Choosing N-representability conditions beyond P, Q and G: 10 electrons in 8 orbitals of cyanamide

Cyanamide (CH₂N₂, SMILES NC#N, with its heavy atoms numbered from the left). Bond lengths in Å: C–N3 1.15; N1–H4, N1–H5 1.01. We keep 10 electrons in 8 localized RHF/6-31G orbitals, and freeze the other 12. Filled in the mean field: 1 = σ(N1–H4), 2 = σ(N1–H5), 3 = sp(N3), 4 = sp(N1), 5 = π(C–N3). Empty: 6 = π*(C–N3), 7 = σ*(N1–H4), 8 = σ*(N1–H5).

H = Σ h_pq E_pq + ½ Σ (pq|rs)(E_pq E_rs − δ_qr E_ps), where E_pq = a_p†a_q + b_p†b_q, and a and b annihilate up and down electrons. Our bounds are for this finite model, defined by these rounded integrals, with h_pq = h_qp, (pq|rs) = (qp|rs) = (rs|pq) and all others zero. Repulsion integrals under 12 were replaced by their mean field. All energies are in millihartree.
h11 = −4413, h22 = −4413, h33 = −3398, h44 = −4136, h55 = −3412, h66 = −3202, h77 = −3226, h88 = −3226, h12 = −206, h13 = −5, h14 = −75, h15 = 7, h16 = −49, h17 = −596, h18 = −44, h23 = −5, h24 = −75, h25 = 7, h26 = −49, h27 = −44, h28 = −596, h34 = −2, h35 = −1, h45 = −29, h46 = 208, h47 = −5, h48 = −5, h56 = 1, h67 = −2, h68 = −2, h78 = −17
(11|11) = 762, (11|22) = 484, (11|33) = 171, (11|44) = 538, (11|55) = 226, (11|66) = 288, (11|77) = 677, (11|88) = 448, (22|22) = 762, (22|33) = 171, (22|44) = 538, (22|55) = 226, (22|66) = 288, (22|77) = 448, (22|88) = 677, (33|33) = 762, (33|44) = 195, (33|55) = 505, (33|66) = 467, (33|77) = 164, (33|88) = 164, (44|44) = 649, (44|55) = 261, (44|66) = 335, (44|77) = 489, (44|88) = 489, (55|55) = 536, (55|66) = 514, (55|77) = 214, (55|88) = 214, (66|66) = 535, (66|77) = 268, (66|88) = 268, (77|77) = 667, (77|88) = 416, (88|88) = 667
(12|12) = 24, (14|14) = 44, (17|17) = 168, (18|18) = 21, (24|24) = 44, (27|27) = 21, (28|28) = 168, (35|35) = 49, (36|36) = 50, (46|46) = 48, (47|47) = 24, (48|48) = 24, (56|56) = 148, (78|78) = 18
(11|12) = 26, (11|16) = 18, (11|17) = 53, (11|26) = 15, (11|27) = 28, (11|28) = 122, (11|46) = −86, (11|47) = 16, (11|48) = −14, (11|56) = 52, (11|68) = 13, (22|12) = 26, (22|16) = 15, (22|17) = 122, (22|18) = 28, (22|26) = 18, (22|28) = 53, (22|46) = −86, (22|47) = −14, (22|48) = 16, (22|56) = 52, (22|67) = 13, (33|17) = 15, (33|28) = 15, (33|45) = −36, (33|46) = 62, (33|56) = −166, (44|12) = 12, (44|14) = 28, (44|17) = 131, (44|24) = 28, (44|28) = 131, (44|45) = 14, (44|46) = −103, (44|56) = 61, (44|78) = −22, (55|17) = 26, (55|28) = 26, (55|46) = 61, (55|56) = −48, (66|17) = 47, (66|28) = 47, (66|46) = 45, (66|78) = −13, (77|12) = 14, (77|16) = 15, (77|26) = 12, (77|27) = 22, (77|28) = 112, (77|46) = −76, (77|47) = 14, (77|56) = 46, (88|12) = 14, (88|16) = 12, (88|17) = 112, (88|18) = 22, (88|26) = 15, (88|46) = −76, (88|48) = 14, (88|56) = 46
(12|17) = 12, (12|18) = 19, (12|27) = 19, (12|28) = 12, (12|78) = 15, (14|16) = −14, (14|24) = 17, (14|47) = 26, (17|28) = 55, (17|46) = −33, (17|56) = 12, (18|27) = 14, (18|78) = 16, (24|26) = −14, (24|48) = 26, (27|78) = 16, (28|46) = −33, (28|56) = 12, (35|36) = −46, (45|56) = 35

How cheaply can we bound the energy E of the lowest singlet to within 1? The variational 2-RDM (two-electron reduced density matrix) lower bound, or bootstrap, is a semidefinite program. Its unknowns are the one- and two-body moments (expectation values), and it minimizes ⟨H⟩ under conditions that the true state meets. The moments that it finds, the minimizer, need not be those of any state. They can be taken real, and averaged over spin rotations. We start with the sum rules ⟨N⟩ = 10, ⟨E_pq N⟩ = 10⟨E_pq⟩ and ⟨S²⟩ = 0, and with ⟨O†O⟩ ≥ 0 for every O that removes two electrons (the P condition), adds two (Q) or moves one (G). At each step we try further conditions, going on to larger ones, up to a limit, if none gains much. We shortlist them by their results, and from that list keep the cheapest that meets the target, or else the cheapest that gains at least two thirds as much as the best.

For orbital 1, say, α1 = a1†a1, β1 = b1†b1, α1′ = 1 − α1, n1 = E11, m1 = 2 − n1, S1 is its spin, and z1, s1 and d1 project on zero, single and double occupation. A configuration lists the number of electrons in each orbital. The upper bound comes from a truncated configuration-interaction (CI) trial state, here multireference CISD (up to two electrons moved from 22222000 or 22220200), at −23198.21. Its main configurations, with their weights rounded down, are 22222000 95.6%, 22220200 2.2%, 02222020 0.68%, 20222002 0.68%, 11222011 0.13%, 12212110 0.09%. We build several such states with the help of full CI, which is affordable here, and pick one with a small error. Full CI also guides the search, by showing how much is left to gain. Numbers are computed in floating point unless they are called proved. Proved bounds are rounded outwards. Unproved energies and gains can be off by 1 in their last digit, as we round them so that they add up. Working uses the printed numbers, an expectation value given without working uses the unrounded moments, and a 0 may be a small number rounded.

Step 1. P, Q and G give −23202.20, which leaves a gap of 3.99. We show a few of the moments, rounded, in units of 10⁻⁵. We mostly pick ones that differ a lot from the trial state's, or that a test below depends on.
moment | meaning | trial state | minimizer
m4n6 | holes in sp(N1) times electrons in π*(C–N3) | 592 | 1294
m5n6 | holes in π(C–N3) times electrons in π*(C–N3) | 9288 | 9561
n6n7 | electrons in π*(C–N3) times electrons in σ*(N1–H4) | 188 | 1712
n6n8 | electrons in π*(C–N3) times electrons in σ*(N1–H5) | 188 | 1712
n7n8 | electrons in σ*(N1–H4) times electrons in σ*(N1–H5) | 141 | 1295
E71² | a pair from σ(N1–H4) to σ*(N1–H4) | −16537 | −17969
E81E27 | electrons from σ(N1–H4) to σ*(N1–H5) and from σ*(N1–H4) to σ(N1–H5) | −8 | −200
Against the trial state, the minimizer changes the terms of H that move no electrons by +7.1. Among the others, it saves most on moving a pair from σ(N1–H4) to σ*(N1–H4) (−2.4), then a pair from σ(N1–H5) to σ*(N1–H5) (−2.4), then a pair from sp(N1) to π*(C–N3) (−0.9).
With K = n6 + n7 + n8 electrons excited, ⟨K(K − 1)⟩/⟨K⟩ would be 1 for double excitations alone. It is 1.03 in the trial state and 1.89 in the minimizer, whose excitations come in larger bunches.

To find the numbered tests, we scan thousands of simple inequalities at the minimizer, and pick a few that it breaks, favouring short ones with a large estimated gain.

(1) An odd number of electrons in sp(N3), sp(N1) and π(C–N3) leaves a net spin. With Y = m3 + m4 + m5 − 2 n6 + 1 and T = S3 − S4 − S5, Y + 2Tz is odd, so its square is at least 1, and averaging over rotations gives 3Y² + 4T² ≥ 3.
⟨Y²⟩ = ⟨1 + 3 m3 + 3 m4 + 3 m5 + 2 z3 + 2 z4 + 2 z5 + 8 d6 + 2 m3m4 + 2 m3m5 − 4 m3n6 + 2 m4m5 − 4 m4n6 − 4 m5n6⟩ = 100000 + 3(216) + 3(706) + 3(4835) + 2(108) + 2(269) + 2(2318) + 8(2579) + 2(203) + 2(0) − 4(432) + 2(486) − 4(1294) − 4(9561) = 99523
⟨T²⟩ = ⟨¾ s3 + ¾ s4 + ¾ s5 − 2 S3·S4 − 2 S3·S5 + 2 S4·S5⟩ = ¾(0) + ¾(168) + ¾(199) − 2(1) − 2(0) + 2(−53) ≈ 167
⟨3Y² + 4T² − 3⟩ = 3(99523) + 4(167) − 300000 = −763, which is impossible. The trial state gives 974. Mixing in 763/1737 ≈ 44% of the trial state would repair it, so alone it can close at most that much of the gap.

Erdahl's T2 condition is ⟨O†O + OO†⟩ ≥ 0 for any sum O of products of a creator followed by two annihilators. The three-body terms cancel.
(2) This tests the amplitude for moving two electrons from σ(N1–H4) and σ*(N1–H4) to σ(N1–H5) and σ*(N1–H5) with the T2 operators u = b2†a1a2, v = b7†a2a8 and w = b7†a1a7, writing (u,v) for ⟨u†v + vu†⟩.
(u,u) = ⟨α1α2β2′ + α1′α2′β2⟩ = ⟨½ m2 − z2 + ⅔ S1·S2⟩ = ½(1932) − 830 + ⅔(−110) ≈ 63
(v,v) = ⟨α2β7′α8 + α2′β7α8′⟩ = ⟨½ n8 + ¼ m2n7 − ¼ m2n8 − ¼ n7n8 + ⅓ S2·S7 + ⅓ S2·S8 + ⅓ S7·S8⟩ = ½(2118) + ¼(912) − ¼(3633) − ¼(1295) + ⅓(85) + ⅓(−163) + ⅓(−140) ≈ −17.7, which is already impossible
(w,w) = ⟨α1α7β7′ + α1′α7′β7⟩ = ⟨½ n7 − d7 + ⅔ S1·S7⟩ = ½(2118) − 904 + ⅔(−163) ≈ 46
(u,v) = ⟨a8†b2†b7a1⟩ = ⟨⅙ E21E87 + ⅓ E81E27⟩ = ⅙(−204) + ⅓(−200) ≈ −101
(u,w) = ⟨−a2†b7†b2a7⟩ = ⟨⅔ S2·S7⟩ = ⅔(85) ≈ 57
(v,w) = ⟨a2†a8†a7a1⟩ = ⟨⅙ E21E87 − ⅙ E81E27⟩ = ⅙(−204) − ⅙(−200) ≈ −0.7
For O = 2u + 2v − w, (O,O) = 4(63) + 4(−17.7) + 46 + 8(−101) − 4(57) − 4(−0.7) = −806, which is impossible. The trial state gives 341. So alone it can close at most 806/1147 ≈ 70% of the gap.

T1 is like T2, but for products of three annihilators. Braces limit O to some orbitals. Three sets in braces give the orbitals for each of O's three factors. We can ask that a few orbitals have a positive reduced density matrix, with only the electron numbers and spins that the other orbitals can complete. Its higher moments are new unknowns, shared with any other condition on those orbitals.
A condition's cost is its number of Lagrange multipliers: one for an equation or inequality, and r(r + 1)/2 for each spin block with r rows, which makes 6304 for P, Q and G. Its least eigenvalue is that of its matrix at the current minimizer, in the moments' units, with a row for each distinct product of operators. Its gain is the rise in the bound when we add it and solve again. A density matrix has a row for each allowed state. Higher moments are chosen to make the least eigenvalue as large as possible, even where kept conditions share them.
To search for good orbitals for a type of condition, we estimate the gains of many choices, solve with up to three of the most promising, and list the best. Other candidates may just take the orbitals of a numbered test. In all we solve with 9 conditions, and list 6.
condition | cost | least eigenvalue | gain
(1) alone | 1 | – | 0.04
(2) alone | 1 | – | 0.08
density matrix of {4,5,6} | 105 | −9.6 | 0.23
T1 on {3,4,5,6} | 220 | −170 | 0.43
T1 on {1,2}{7,8}{1,2,4,7,8} | 336 | −122 | 0.37
T2 on {6,7,8}†{1,2}{7,8} | 378 | −228 | 0.41
We keep T1 on {3,4,5,6}, and the gap falls to 3.56.

Step 2. The unit is now 10⁻⁴.
moment | meaning | trial state | minimizer
m2n8 | holes in σ(N1–H5) times electrons in σ*(N1–H5) | 306 | 361
n6n7 | electrons in π*(C–N3) times electrons in σ*(N1–H4) | 19 | 170
n6n8 | electrons in π*(C–N3) times electrons in σ*(N1–H5) | 19 | 170
n7n8 | electrons in σ*(N1–H4) times electrons in σ*(N1–H5) | 14 | 119
E71² | a pair from σ(N1–H4) to σ*(N1–H4) | −1654 | −1796
⟨K(K − 1)⟩/⟨K⟩ is 1.88, against 1.03 in the trial state.

(3) This tests the amplitude for moving two electrons from σ(N1–H4) and σ*(N1–H4) to σ(N1–H5) and σ*(N1–H5) with the T2 operators u = b2†a1a2 and v = b7†a2a8.
(u,u) = ⟨α1α2β2′ + α1′α2′β2⟩ = ⟨½ m2 − z2 + ⅔ S1·S2⟩ = ½(192) − 83 + ⅔(−10) ≈ 6.3
(v,v) = ⟨α2β7′α8 + α2′β7α8′⟩ = ⟨½ n8 + ¼ m2n7 − ¼ m2n8 − ¼ n7n8 + ⅓ S2·S7 + ⅓ S2·S8 + ⅓ S7·S8⟩ = ½(206) + ¼(82) − ¼(361) − ¼(119) + ⅓(7) + ⅓(−16) + ⅓(−10) ≈ −2.8, which is already impossible
(u,v) = ⟨a8†b2†b7a1⟩ = ⟨⅙ E21E87 + ⅓ E81E27⟩ = ⅙(−21) + ⅓(−20) ≈ −10.2
For O = u + v, (O,O) = 6.3 + (−2.8) + 2(−10.2) = −16.9, which is impossible. The trial state gives 8.9.

We solve with 14 conditions, and list 9.
condition | cost | least eigenvalue | gain
(3) with any coefficients | 3 | −9.2 | 0.07
T2 on {2,7}†{2}{1,8} | 46 | −9.2 | 0.07
density matrix of {2,7,8} | 105 | −0.90 | 0.16
T1 on {1,2,7,8} | 220 | −13 | 0.37
T1 on {1,2}{7,8}{1,2,4,7,8} | 336 | −13 | 0.43
T2 on {6,7,8}†{1,2}{7,8} | 378 | −21 | 0.39
density matrices of {1,7,8}, {2,7,8}, {5,6,8} and {6,7,8} | 420 | −1.7 | 0.42
T2 on {6,7,8}†{7,8}{1,2,4} | 837 | −23 | 0.49
T1 on {1,2,4,7,8} | 875 | −16 | 0.73
We keep T2 on {6,7,8}†{7,8}{1,2,4}, and the gap falls to 3.07.

Step 3.
moment | meaning | trial state | minimizer
m1m2 | holes in σ(N1–H4) times holes in σ(N1–H5) | 15 | 56
m1n7 | holes in σ(N1–H4) times electrons in σ*(N1–H4) | 306 | 349
n6n7 | electrons in π*(C–N3) times electrons in σ*(N1–H4) | 19 | 163
n6n8 | electrons in π*(C–N3) times electrons in σ*(N1–H5) | 19 | 163
E71² | a pair from σ(N1–H4) to σ*(N1–H4) | −1654 | −1757
⟨K(K − 1)⟩/⟨K⟩ is 1.69, against 1.03 in the trial state.

(4) This tests the amplitude for moving two electrons from σ(N1–H5) and σ*(N1–H4) to σ(N1–H4) and σ*(N1–H5) with the T2 operators u = b2†a1a7, v = b2†a2a8 and w = b1†a2a7.
(u,u) = ⟨α1β2′α7 + α1′β2α7′⟩ = ⟨½ m1 − ¼ m1m2 − ¼ m1n7 + ¼ m2n7 + ⅓ S1·S2 + ⅓ S1·S7 + ⅓ S2·S7⟩ = ½(187) − ¼(56) − ¼(349) + ¼(59) + ⅓(−6) + ⅓(−18) + ⅓(3) = 0
(v,v) = ⟨α2β2′α8 + α2′β2α8′⟩ = ⟨½ m2 − z2 + ⅔ S2·S8⟩ = ½(187) − 80 + ⅔(−18) = 1.5
(w,w) = ⟨β1′α2α7 + β1α2′α7′⟩ = ⟨½ m2 − ¼ m1m2 + ¼ m1n7 − ¼ m2n7 + ⅓ S1·S2 + ⅓ S1·S7 + ⅓ S2·S7⟩ = ½(187) − ¼(56) + ¼(349) − ¼(59) + ⅓(−6) + ⅓(−18) + ⅓(3) = 145
(u,v) = ⟨a2†a8†a7a1⟩ = ⟨⅙ E21E87 − ⅙ E81E27⟩ = ⅙(−13) − ⅙(−13) = 0
(u,w) = ⟨−a2†b2†b1a1⟩ = ⟨−½ E21²⟩ = −½(36) = −18
(v,w) = ⟨−a8†b1†b2a7⟩ = ⟨−⅓ E12E87 − ⅙ E82E17⟩ = −⅓(−146) − ⅙(150) ≈ 23.7
For O = 4u − 4v + w, (O,O) = 16(0) + 16(1.5) + 145 − 32(0) + 8(−18) − 8(23.7) ≈ −165, which is impossible. The trial state gives 21.6.

(5) An odd number of electrons in σ(N1–H4), σ(N1–H5), σ*(N1–H4) and σ*(N1–H5) leaves a net spin. With Y = m1 + m2 − n7 − n8 + 1 and T = S1 + S2 + S7 + S8, Y + 2Tz is odd, so 3Y² + 4T² ≥ 3.
⟨Y²⟩ = ⟨1 + 3 m1 + 3 m2 − n7 − n8 + 2 z1 + 2 z2 + 2 d7 + 2 d8 + 2 m1m2 − 2 m1n7 − 2 m1n8 − 2 m2n7 − 2 m2n8 + 2 n7n8⟩ = 10000 + 3(187) + 3(187) − 207 − 207 + 2(80) + 2(80) + 2(85) + 2(85) + 2(56) − 2(349) − 2(59) − 2(59) − 2(349) + 2(56) = 9960
⟨T²⟩ = ⟨¾ s1 + ¾ s2 + ¾ s7 + ¾ s8 + 2 S1·S2 + 2 S1·S7 + 2 S1·S8 + 2 S2·S7 + 2 S2·S8 + 2 S7·S8⟩ = ¾(28) + ¾(28) + ¾(37) + ¾(37) + 2(−6) + 2(−18) + 2(3) + 2(3) + 2(−18) + 2(−9) = 7.5
⟨3Y² + 4T² − 3⟩ = 3(9960) + 4(7.5) − 30000 = −90, which is impossible. The trial state gives 1.5.

Doublet or quartet limits O to that spin.
We solve with 9 conditions, and list 6.
condition | cost | least eigenvalue | gain
(4) alone | 1 | – | 0.11
T2 on {1,2}†{1,2}{7,8} | 172 | −6.1 | 0.20
quartet T1 on {1,2,4,5,6,7,8} | 630 | −7.0 | 0.11
T2 on {1,2,7,8}†{1,2}{7,8} | 664 | −7.6 | 0.38
T1 on {1,2,4,7,8} | 875 | −9.1 | 0.59
density matrix of {1,2,7,8} | 902 | −0.34 | 0.95
We keep the density matrix of {1,2,7,8}, and the gap falls to 2.12.

Step 4.
moment | meaning | trial state | minimizer
m3n7 | holes in sp(N3) times electrons in σ*(N1–H4) | 0 | 47
m3n8 | holes in sp(N3) times electrons in σ*(N1–H5) | 0 | 47
n6n7 | electrons in π*(C–N3) times electrons in σ*(N1–H4) | 19 | 154
n6n8 | electrons in π*(C–N3) times electrons in σ*(N1–H5) | 19 | 154
E71² | a pair from σ(N1–H4) to σ*(N1–H4) | −1654 | −1731
Against the trial state, the minimizer changes the terms of H that move no electrons by +5.00. Among the others, it saves most on moving a pair from σ(N1–H4) to σ*(N1–H4) (−1.29), then a pair from σ(N1–H5) to σ*(N1–H5) (−1.29), then two electrons from σ(N1–H4) and σ(N1–H5) to σ*(N1–H4) and σ*(N1–H5) (−0.54).
⟨K(K − 1)⟩/⟨K⟩ is 1.62, against 1.03 in the trial state.

(6) An odd number of electrons in sp(N3), σ*(N1–H4) and σ*(N1–H5) leaves a net spin. With Y = m3 − n7 − n8 + 1 and T = S3 + S7 + S8, Y + 2Tz is odd, so 3Y² + 4T² ≥ 3.
⟨Y²⟩ = ⟨1 + 3 m3 − n7 − n8 + 2 z3 + 2 d7 + 2 d8 − 2 m3n7 − 2 m3n8 + 2 n7n8⟩ = 10000 + 3(24) − 195 − 195 + 2(10) + 2(82) + 2(82) − 2(47) − 2(47) + 2(27) = 9896
⟨T²⟩ = ⟨¾ s3 + ¾ s7 + ¾ s8 + 2 S3·S7 + 2 S3·S8 + 2 S7·S8⟩ = ¾(4) + ¾(32) + ¾(32) + 2(−1) + 2(−1) + 2(−7) = 33
⟨3Y² + 4T² − 3⟩ = 3(9896) + 4(33) − 30000 = −180, which is impossible. The trial state gives 244. So alone it can close at most 180/424 ≈ 42% of the gap.

T2′ extends T2 by letting each of its two squares add its own single annihilators, on any of the same orbitals, to O.
We solve with 22 conditions, and list 12. From a long list like this one we also drop some at random, but never the best of all.
condition | cost | least eigenvalue | gain
(6) alone | 1 | – | 0.00
(6) for every choice of orbitals | 56 | – | 0.00
T1 on {1,4,6,7} | 220 | −4.3 | 0.02
T1 on {6,7}{7,8}{1,2,4} | 276 | −6.5 | 0.07
T2 on {1,4,6}†{1,7}{1,4,6,7} | 786 | −4.5 | 0.02
density matrices of {1,4,6,7} and {5,6,7,8} | 1804 | −1.1 | 0.34
quartet T2 on {1,2,4,6}†{1,4,6,7,8}{2,4,6,7,8} | 1830 | −6.9 | 0.25
T1 on {1,2,4,8}{1,6,7,8}{2,4,6,7,8} | 2421 | −9.5 | 0.25
T1 on {1,2,4,6,7,8} | 2695 | −9.9 | 0.27
T2′ on {1,2,4,6,7}†{2,8}{2,4,6,7,8} | 4908 | −12 | 0.19
T2 on {1,2,4,6,7,8}†{4,7,8}{1,2,4,6,8} | 14874 | −11 | 0.35
all of T1 | 15792 | −14 | 0.51
We keep the density matrices of {1,4,6,7} and {5,6,7,8}, and the gap falls to 1.78.

Step 5.
moment | meaning | trial state | minimizer
z4 | sp(N1) empty | 11 | 17
m2n6 | holes in σ(N1–H5) times electrons in π*(C–N3) | 18 | 77
n6n8 | electrons in π*(C–N3) times electrons in σ*(N1–H5) | 19 | 95
E82² | a pair from σ(N1–H5) to σ*(N1–H5) | −1654 | −1714
E62E24 | electrons from σ(N1–H5) to π*(C–N3) and from sp(N1) to σ(N1–H5) | −2 | 14
⟨K(K − 1)⟩/⟨K⟩ is 1.25, against 1.03 in the trial state.

(7) This tests the amplitude for moving an electron from sp(N1) to π(C–N3) with the T2 operators u = b4†a4a6, v = b2†a2a4, w = b1†a1a4 and x = b5†a4a6.
(u,u) = ⟨α4β4′α6 + α4′β4α6′⟩ = ⟨½ m4 − z4 + ⅔ S4·S6⟩ = 4
(v,v) = ⟨α2β2′α4 + α2′β2α4′⟩ = ⟨½ m2 − z2 + ⅔ S2·S4⟩ = 17
(w,w) = ⟨α1β1′α4 + α1′β1α4′⟩ = ⟨½ m1 − z1 + ⅔ S1·S4⟩ = 15
(x,x) = ⟨α4β5′α6 + α4′β5α6′⟩ = ⟨½ m4 − ¼ m4m5 − ¼ m4n6 + ¼ m5n6 + ⅓ S4·S5 + ⅓ S4·S6 + ⅓ S5·S6⟩ = 234
(u,v) = ⟨a6†b2†b4a2⟩ = ⟨−⅙ E64m2 + ⅓ E62E24⟩ = 6
(u,w) = ⟨a6†b1†b4a1⟩ = ⟨−⅙ E64m1 + ⅓ E61E14⟩ = 1
(u,x) = ⟨b5†b4α4′ − b5†b4α6⟩ = ⟨½ E54m4 − ⅓ E54n6 − ⅙ E64E56⟩ = −28
(v,w) = ⟨−a1†b2†b1a2⟩ = ⟨⅔ S1·S2⟩ = −6
(v,x) = ⟨a6†b2†b5a2⟩ = ⟨−⅙ E65m2 + ⅓ E62E25⟩ = −1
(w,x) = ⟨a6†b1†b5a1⟩ = ⟨−⅙ E65m1 + ⅓ E61E15⟩ = 0
For O = 9u − 3v − 2w + x, (O,O) = 81(4) + 9(17) + 4(15) + 234 − 54(6) − 36(1) + 18(−28) + 12(−6) − 6(−1) − 4(0) = −159, which is impossible. The trial state gives 176.

We solve with 6 conditions, and list 5.
condition | cost | least eigenvalue | gain
(7) with any coefficients | 10 | −1.9 | 0.02
T2 on {1,2,4,5}†{4}{1,2,6} | 378 | −2.2 | 0.02
density matrix of {2,4,6,8} | 902 | −0.38 | 0.28
quartet T1 | 1596 | −5.1 | 0.05
all of T1 | 15792 | −12 | 0.35
We keep the density matrix of {2,4,6,8}, and the gap falls to 1.50.

We stop here, as the program now has too many unknowns.

These five additions cost 4665, and fall short of the target. Leaving out each addition in turn would lose 0.17, 0.00, 0.84, 0.40 and 0.28. For comparison, P, Q and G would leave 2.02 with all of T1 at a cost of 15792, or 0.82 with all of T2′ at a cost of 164856.

For the conditions that we kept, the Lagrange multipliers write H as a constant plus terms with nonnegative expectation values (a sum-of-squares certificate, too long to print). Rounding them and the trial state, checking in exact arithmetic and rounding the result outwards proves −23199.71 ≤ E ≤ −23198.20.
Evaluating the certificate in the trial state shows where the remaining gap is, rounded so as to add up: 0.06 in P, 0.17 in Q, 0.85 in G, 0.07 in T1 on {3,4,5,6}, 0.06 in the density matrix of {1,2,7,8}, 0.16 in the density matrices of {1,4,6,7} and {5,6,7,8} and 0.13 in the density matrix of {2,4,6,8}. The other condition has under 0.01. Full CI gives −23198.98, so 0.77 of the gap is the trial state's own error.